Rydberg blockade on a 22-site patch of the kagome lattice, at detuning Δ = 2

22 atoms sit on a triangular grid of spacing 1 (dots are empty):
   .   .   .   1   .
 .   .   .   2   3
   .   .   4   .   5
 6   7   8   9  10
   .  11   .  12   .
13  14  15  16  17
   .   .  18   .  19
 .   .   .  20  21
   .   .   .  22   .
A radius of 1.9 blockades 57 pairs. No such pair may be doubly excited. In units of half the Rabi frequency, H = −Σ σˣᵢ − Δk on the allowed configurations, where k counts excited atoms and Δ = 2. Bound the lowest energy E₀.

Bounds, including those on Hψ/ψ, ⟨k⟩ and the cliques' levels, are rounded outwards (lower ones down, upper ones up). Widths come from the printed bounds.

Keeping the blockade only inside the cliques {1,2,3}, {4,7,8}, {5,9,10}, {6,11,13}, {12,16,17}, {14,15,18}, {19}, {20,21,22} enlarges the space, which can only lower the energy. Each clique is then a superatom whose drive grows as √size, with lowest level −(2 + √(4 + 4×3))/2 = −3 and −(2 + √(4 + 4×1))/2 > −2.415, so E₀ ≥ −7×3 − 2.415 = −23.415.

Off-diagonal elements are ≤ 0, so E₀ ≥ min Hψ/ψ for any ψ > 0 (Barta). The N(k) configurations with k excitations leave at most F(k) atoms free to be excited. Take ψ = 1.07ᵏ. Then Hψ/ψ (last column) is lowest for an excited set that leaves the most free:
k | N | such a set | its free atoms | F | −k/1.07 − 2k − 1.07F ≥
0 | 1 | {} | {1…22} | 22 | −23.54
1 | 22 | {1} | {4…22} | 19 | −23.27
2 | 174 | {1,5} | {4,6,7,8,11…22} | 16 | −22.99
3 | 630 | {1,4,5} | {6,11…22} | 13 | −22.72
4 | 1110 | {1,4,5,6} | {12,14…22} | 10 | −22.44
5 | 970 | {1,4,5,6,14} | {12,16,17,19,20,21,22} | 7 | −22.17
6 | 422 | {1,4,5,12,19,22} | {6,11,13,14,18} | 5 | −22.96
7 | 82 | {1,4,5,12,18,19,22} | {6,11,13} | 3 | −23.76
8 | 5 | {1,4,5,6,12,14,19,22} | {} | 0 | −23.48
So this ψ gives E₀ ≥ −23.76. From above, ψ = 2.5ᵏ weights the rows by N×6.25ᵏ, mostly k = 4 (2.2%), k = 5 (11.8%), k = 6 (32.1%), k = 7 (38.9%) and k = 8 (14.8%). The unrounded weights give ⟨k⟩ ≥ 6.518, so E₀ ≤ −(2 + 2/2.5)⟨k⟩ ≤ −18.25.

Now let ψ be any function of k. Barta gives E₀ ≥ −23.05 if every ratio r(k) = ψ(k+1)/ψ(k) has F(k)r(k) ≤ 23.05 − 2k − k/r(k−1). Rounding each down:
  r(0) = 23.05/22 → 1.0477
  r(1) = (23.05 − 2 − 1/1.0477)/19 → 1.0576
  r(2) = (23.05 − 4 − 2/1.0576)/16 → 1.0724
  r(3) = (23.05 − 6 − 3/1.0724)/13 → 1.0963
  r(4) = (23.05 − 8 − 4/1.0963)/10 → 1.1401
  r(5) = (23.05 − 10 − 5/1.1401)/7 → 1.2377
  r(6) = (23.05 − 12 − 6/1.2377)/5 → 1.2404
  r(7) = (23.05 − 14 − 7/1.2404)/3 → 1.1355
and finally 23.05 − 16 − 8/1.1355 ≈ 0.0046 ≥ 0. This is a tridiagonal eigenproblem with squared off-diagonals (k+1)F(k) = 22, 38, 48, 52, 50, 42, 35, 24. Rayleigh's upper bound replaces F(k) by its mean (k+1)N(k+1)/N(k), giving 22, 2²×174/22 ≈ 31.6, 3²×630/174 ≈ 32.6, 4²×1110/630 ≈ 28.2, 5²×970/1110 ≈ 21.8, 6²×422/970 ≈ 15.7, 7²×82/422 ≈ 9.52, 8²×5/82 ≈ 3.90.

Or each excited atom brings its own factor:
atoms | neighbours | factor | true occupation ≈
1, 22 | 1: {2,3} | 1.39 | 0.85
6, 13 | 6: {7,11,13} | 1.05 | 0.30
5, 19 | 5: {2,3,9,10} | 1.39 | 0.85
2, 20 | 2: {1,3,4,5,9} | 0.78 | 0.001
3, 21 | 3: {1,2,4,5,10} | 0.78 | 0.001
7, 14 | 7: {4,6,8,11,14} | 1.06 | 0.08
4, 18 | 4: {2,3,7,8,9,10} | 1.19 | 0.73
8, 15 | 8: {4,7,9,11,12,15} | 0.78 | 0.003
10, 17 | 10: {3,4,5,9,12,17} | 0.78 | 0.001
12 | 12: {8,9,10,15,16,17} | 1.39 | 0.83
9, 16 | 9: {2,4,5,8,10,11,12,16} | 0.78 | 0.001
11 | 11: {6,7,8,9,13,14,15,16} | 0.95 | 0.15
Of the 3416 configurations, none is worse than the first of these three:
  {1,4,5,6,12,14,19,22} excited, none free: −16 − 5/1.39 − 1/1.19 − 1/1.05 − 1/1.06 ≥ −22.334
  {1,4,5,11,12,18,19,22} excited, none free: −16 − 5/1.39 − 2/1.19 − 1/0.95 ≥ −22.331
  {1,4,5,12,18,19,22} excited, {6,11,13} free: −14 − 5/1.39 − 2/1.19 − 2×1.05 − 0.95 ≥ −22.328
So E₀ ≥ −22.334, against −23.76 with one factor.

Barta's and Rayleigh's bounds, each optimized separately, with parameters counted after symmetry and widths relative to the 4.0786 that driving provably gains below −16:
  ψ(k), from the two tridiagonal eigenvalues (8 parameters): [−23.0491, −18.3706], 115%
  a factor per excited atom (12 parameters): [−22.3167, −20.0343], 56%
  × a function of k (19 parameters): [−21.5542, −20.0354], 37%
  × a factor per free atom (30 parameters, 0.6 s): [−20.3357, −20.0735], 6.4%
  × pair factors at distance 2 in the blockade graph (71 parameters, 5 s): [−20.2080, −20.0742], 3.3%
  eigenvector (all 3416 configurations): [−20.0787, −20.0786]

Elsewhere ψ(k) gives [−4.74, −4.27] at Δ = −4, [−12.78, −9.79] at Δ = 0 and [−161.19, −160.19] at Δ = 20. For large Δ the ends approach −8Δ − 24/Δ and −8Δ − 3.90/Δ.